Twelve s and d bosons between the U(5) and SU(3) limits: the lowest L = 2 level

In the interacting boson model of a nucleus, twelve bosons occupy one s and five d states. With n_d the number of d bosons, d̃_m = (−1)^m d_(−m) and T_k = [d† × d̃] coupled to rank k,
H = 9 n_d − Q·Q − 2 T₃·T₃, Q = d†s + s†d̃ − (√7/2) T₂,
in units of the quadrupole strength. Bound E, the lowest energy with angular momentum L = 2.

After allowing for any numerical error, bounds are rounded outwards (lower ones down, upper ones up), and gaps come from the printed numbers. In the pair matrices, diagonal elements are rounded down, and the others away from zero.

Q is a generator of SU(3), and Q·Q = C/2 − 3L(L + 1)/8, with the Casimir C = λ² + μ² + λμ + 3λ + 3μ. Also T₃·T₃ = τ(τ + 3)/2 − L(L + 1)/10, with τ the d bosons' seniority. So at L = 2, H = f − 0.5 C, with f = 9 n_d − τ(τ + 3) + 3.45, and E is at least the sum of the parts' minima. This L allows τ = 1, 2, 4, 5, 7, … with n_d = τ, τ + 2, …, and f is least at n_d = 11, τ = 11. With C ≤ 24·27 (at λ = 24, μ = 0), E ≥ −51.55 − 324 ≥ −375.55.

H is also a sum over 66 pairs, once one-body terms are shared among 11 partners. On the pair states (s², d²) of spin 0, (sd, d²) of spin 2 and d² of spin 4, the pair Hamiltonian, rounded so that its lowest eigenvalues can only fall, is [−0.9091, −4.4722; −4.4722, 2.7272], [−2.141, 3.7417; 3.7417, −1.8228] and −0.7728, with lowest eigenvalues ≥ −3.9187, −5.727 and −0.7728. So E ≥ 66·(−5.727) ≥ −377.99. Fixing ⟨L·L⟩ = 6 gives −325.60. That optimum is no state, since its unrounded moments give Var(n_d) ≈ −9.1.

Squares of one-body operators can't be negative, so they can be subtracted from H first, as can any multiple of L·L − 6, which vanishes in this sector. The best choice, rounded, is O₁†·O₁ + 0.28 (L·L − 6), with O₁ = −0.19 d†s − 0.61 s†d̃ − 0.85 (√7/2) T₂. The pair matrices become [−0.9165, −4.9905; −4.9905, 2.9809], [−2.8416, 2.4695; 2.4695, −0.1784] and −4.3128, with lowest eigenvalues ≥ −4.3253, −4.3157 and −4.3128. So E ≥ 66·(−4.3253) ≥ −285.47. Unrounded, the bound is −284.95. Reoptimized, it falls to −311.45 without the squares of rank 2, while any other one kind can be left out to these digits.

The lowest L = 2 states of the three symmetry limits, and diagonalization (339 states), give upper bounds. The relaxations' moments are uncertified.
source | bound on E | ⟨n_d⟩ | ⟨n_d²⟩ | ⟨Q·Q⟩ | ⟨T₃·T₃⟩
U(5) vibrator | ≤ −73.54 | 1.00 | 1.00 | 79.75 | 1.40
O(6) γ-soft rotor | ≤ −170.85 | 5.23 | 30.62 | 215.13 | 1.40
SU(3) rotor | ≤ −268.13 | 7.70 | 62.08 | 321.75 | 7.82
diagonalization | ≤ −272.36 | 7.16 | 54.28 | 317.35 | 9.74
with squares (30 ms) | ≥ −284.95 | 7.43 | 58.93 | 318.66 | 16.56
pairs and L·L (20 ms) | ≥ −325.60 | 8.45 | 62.36 | 315.13 | 43.26
So −284.95 ≤ E ≤ −272.36, with the lower bound from the unrounded squares, which aren't printed. Relative to the quadrupole energy 317.35, the gaps are 33% for the separate Casimirs, 17% for pairs with ⟨L·L⟩ fixed and 4.0% with squares.

Two lower bounds and the upper bound, for even L up to 8:
L | Casimirs | with squares | E ≤
0 | −396.00 | −286.62 | −274.03
2 | −375.55 | −284.95 | −272.36
4 | −384.50 | −280.99 | −268.45
6 | −371.85 | −274.66 | −262.22
8 | −354.60 | −265.85 | −253.56
E(2) − E(0) lies between −10.92 and 14.26, so these bounds don't order the two.